Error bounds on the quadrupole moment Θ_xx of 1H-indazole

1H-Indazole, C₇H₆N₂, has the SMILES c1ccc2[nH]ncc2c1, whose order numbers its heavy atoms. It is held planar, with these (y, z) in Å: C1 (−0.71, 1.87), C2 (0.71, 1.86), C3 (1.43, 0.68), C4 (0.70, −0.52), N5 (1.08, −1.83), N6 (0.02, −2.69), C7 (−1.06, −1.92), C8 (−0.72, −0.53), C9 (−1.43, 0.68). Hydrogens lie on the outer bisectors, with C–H = 1.09 Å and N–H = 1.01 Å. Ĥ is the Coulomb Hamiltonian of 8 of its 10 valence π electrons (54 electrons in all are frozen) in 8 orbitals: π₂² π₃² π₄² π₅² of Hartree–Fock (RHF) in 6-31G, and the 4 virtual π combinations closest to the STO-3G space. Its rounded integrals define a finite-basis problem, not the continuum one. Energies are in mEh, with totals counted from E(RHF) = −377.288 Eh. The Fock levels are π₂ −484 (20% each on C1 and C2), π₃ −410 (27% on C7), π₄ −325 (24% on C8), π₅ −308 (23% on C3), π₆ 174, π₇ 241, π₈ 307 (31% on C7) and π₉ 460 (21% on C8). Percentages are uncertified weights of orbitals on atoms and, below, of vectors in excitations i → a of the RHF determinant (only the largest are listed).

ψ is the lowest of 1764 ¹A′ states (in Cs), and A is the quadrupole moment Θ_xx, ½Σq(3x² − r²) over all charges q, about the centre of nuclear charge (in ea₀²). Operators are projected on these states. Atomic orbitals are the valence STO-3G functions, projected on all valence π orbitals, inactive ones included, and Löwdin-orthogonalized. Enclose ⟨A⟩ in ψ from the means E, a and standard deviations σ, Δ of Ĥ, A in trial states φ: configuration interaction truncated by excitation rank. A sharp floor under the second level may be used. Bounds are rounded outwards. Widths are taken from the printed bounds; other table entries, intermediate steps and diagnostics use unrounded values.

As an exception, ratios quoted in the text come from the printed numbers. Bounds on sin θ and the margin after ± are rounded up, and the worst-case cos θ down.

The one-electron matrix of A has the rounded eigenvalues 0.2, 1.47, 4.04, 4.25, 5.9, 7.51, 8.34, 9.01, and the nuclei and frozen electrons add −44.63. Filling the unrounded ones from either end with 4 pairs gives A₋ = −24.7 ≤ A ≤ A₊ = 16.9. Shell by shell, RHF gives −44.633 (nuclei and frozen electrons) + 2×5.025 (π₂) + 2×4.267 (π₃) + 2×4.571 (π₄) + 2×5.155 (π₅) ≈ −6.6. The determinant's Δ² = 2×2.38² (π₄ → π₈) + 2×1.92² (π₃ → π₇) + 2×1.35² (π₃ → π₆) + 2×1.33² (π₂ → π₆) + 2×1.05² (π₅ → π₇) + 2×0.966² (π₄ → π₇) + … ≈ 5.92², and its σ² = 258² is 8.6% π₄ π₅ → π₆ π₇, 7.2% π₃ π₅ → π₆ π₈ and 4.4% π₄² → π₇². The second ¹A′ level (24% π₄ → π₆), rounded down, is β = 147. A verified Cholesky factorization of Ĥ − β plus a rank-one term proves that only ψ lies below it (this step needs the whole matrix, and is not timed below).

Write ψ = φ cos θ + χ sin θ, with χ ⊥ φ. Any admixture of levels above β adds to the spread of φ's energy, so (Temple, Eckart) tan θ ≤ σ/(β − E), which for CISD is 94.82/(147 + 78.3): at worst, sin θ = 0.3880 and cos θ = 0.9216. If B ⪰ 0 has mean b in φ, Cauchy–Schwarz gives ⟨B⟩ ≥ ⟨ψ|B|φ⟩²/b ≥ (b cos θ − Δ sin θ)²/b for a positive bracket (Weinhold). Here a = −6.46 and Δ = 5.137. For B = A + 24.7 the bracket is 18.24×0.9216 − 5.137×0.3880 = 14.82, so ⟨A⟩ ≥ −24.7 + 14.82²/18.24 ≈ −12.7. For B = 16.9 − A the bracket is 23.36×0.9216 − 5.137×0.3880 = 19.54, so ⟨A⟩ ≤ 16.9 − 19.54²/23.36 ≈ 0.6. Without Δ, the bound a ± (A₊ − A₋) sin θ = −6.46 ± 16.2 is 2.4 times as wide.

The same steps for each trial state, with the milliseconds taken to find it, give:
φ | dimension | ms | E | σ | a | Δ | sin θ ≤ | lower | upper
RHF | 1 | <0.1 | 0.0 | 258 | −6.59 | 5.92 | 0.869 | −23.9 | 15.2
CISD | 153 | 2 | −78.3 | 94.8 | −6.46 | 5.14 | 0.388 | −12.7 | 0.6
CISDT | 569 | 40 | −79.5 | 87.7 | −6.45 | 5.11 | 0.362 | −12.1 | −0.1
CISDTQ | 1195 | 290 | −84.7 | 19.5 | −6.42 | 5.01 | 0.0840 | −7.4 | −5.4
CISDTQ5 | 1611 | 980 | −84.8 | 16.1 | −6.42 | 5.00 | 0.0695 | −7.2 | −5.6
CISDTQ56 | 1747 | 1700 | −84.9 | 1.65 | −6.42 | 5.00 | 0.00713 | −6.50 | −6.34

The RHF value, −6.595, is first excluded by CISDTQ56, and that proves that correlation in this space raises ⟨A⟩ by 0.09 to 0.26 ea₀². ⟨A⟩ is negative, as CISDT is the first to prove. The width at CISDTQ56 is 92% of 0.173, the distance from RHF's −6.595 to the uncertified true −6.422.

Diagonalization (uncertified) gives E₀ = −84.88 and ⟨A⟩ = −6.422, and locates the slack. For some of the trial states, the table compares the bound on sin θ that an exact E₀ would allow with the true value, and then shows what the error χ is made of and how much it changes ⟨A⟩:
φ | E − E₀ | Eckart's √((E − E₀)/(β − E₀)) | true sin θ | χ | cosine of χ and (A − a)φ | linear term, sin 2θ ⟨χ, Aφ⟩ | ⟨A⟩ − a
CISD | 6.6 | 0.17 | 0.077 | 65% quadruples | 0.032 | 0.026 | 0.042
CISDT | 5.4 | 0.16 | 0.067 | 87% quadruples | 0.025 | 0.017 | 0.031
CISDTQ | 0.18 | 0.028 | 0.0093 | 58% 6-fold excitations | 0.021 | 0.0020 | 0.0024
CISDTQ5 | 0.11 | 0.023 | 0.0073 | 95% 6-fold excitations | 0.0097 | 0.00070 | 0.00094
CISDTQ56 | 0.00084 | 0.0020 | 0.00051 | 70% 8-fold excitations | 0.0040 | 2.1×10⁻⁵ | 2.2×10⁻⁵

At CISDT, the bound on sin θ is 5.4 times the truth: it allows for an error only 232 above E₀, while the root-mean-square excitation is 1320. For CISDT, (A − a)φ is 88% singles and χ mainly quadruples, and taking the two as parallel overstates the linear term 40-fold.

With CISDTQ56's sin θ ≤ 0.00713, other observables are bounded too:
observable | range | RHF | a | Δ | lower | upper
C3–C4 π bond order, ½(u†v + v†u) summed over spin, for their atomic p_x orbitals u and v | [−0.83, 0.97] | 0.556 | 0.531 | 0.429 | 0.524 | 0.537
electric field gradient at N6, Σq(3x² − r²)/r⁵ over all other charges q, about that nucleus (in a.u.) | [−2.57, 1.98] | 0.368 | 0.325 | 1.32 | 0.305 | 0.344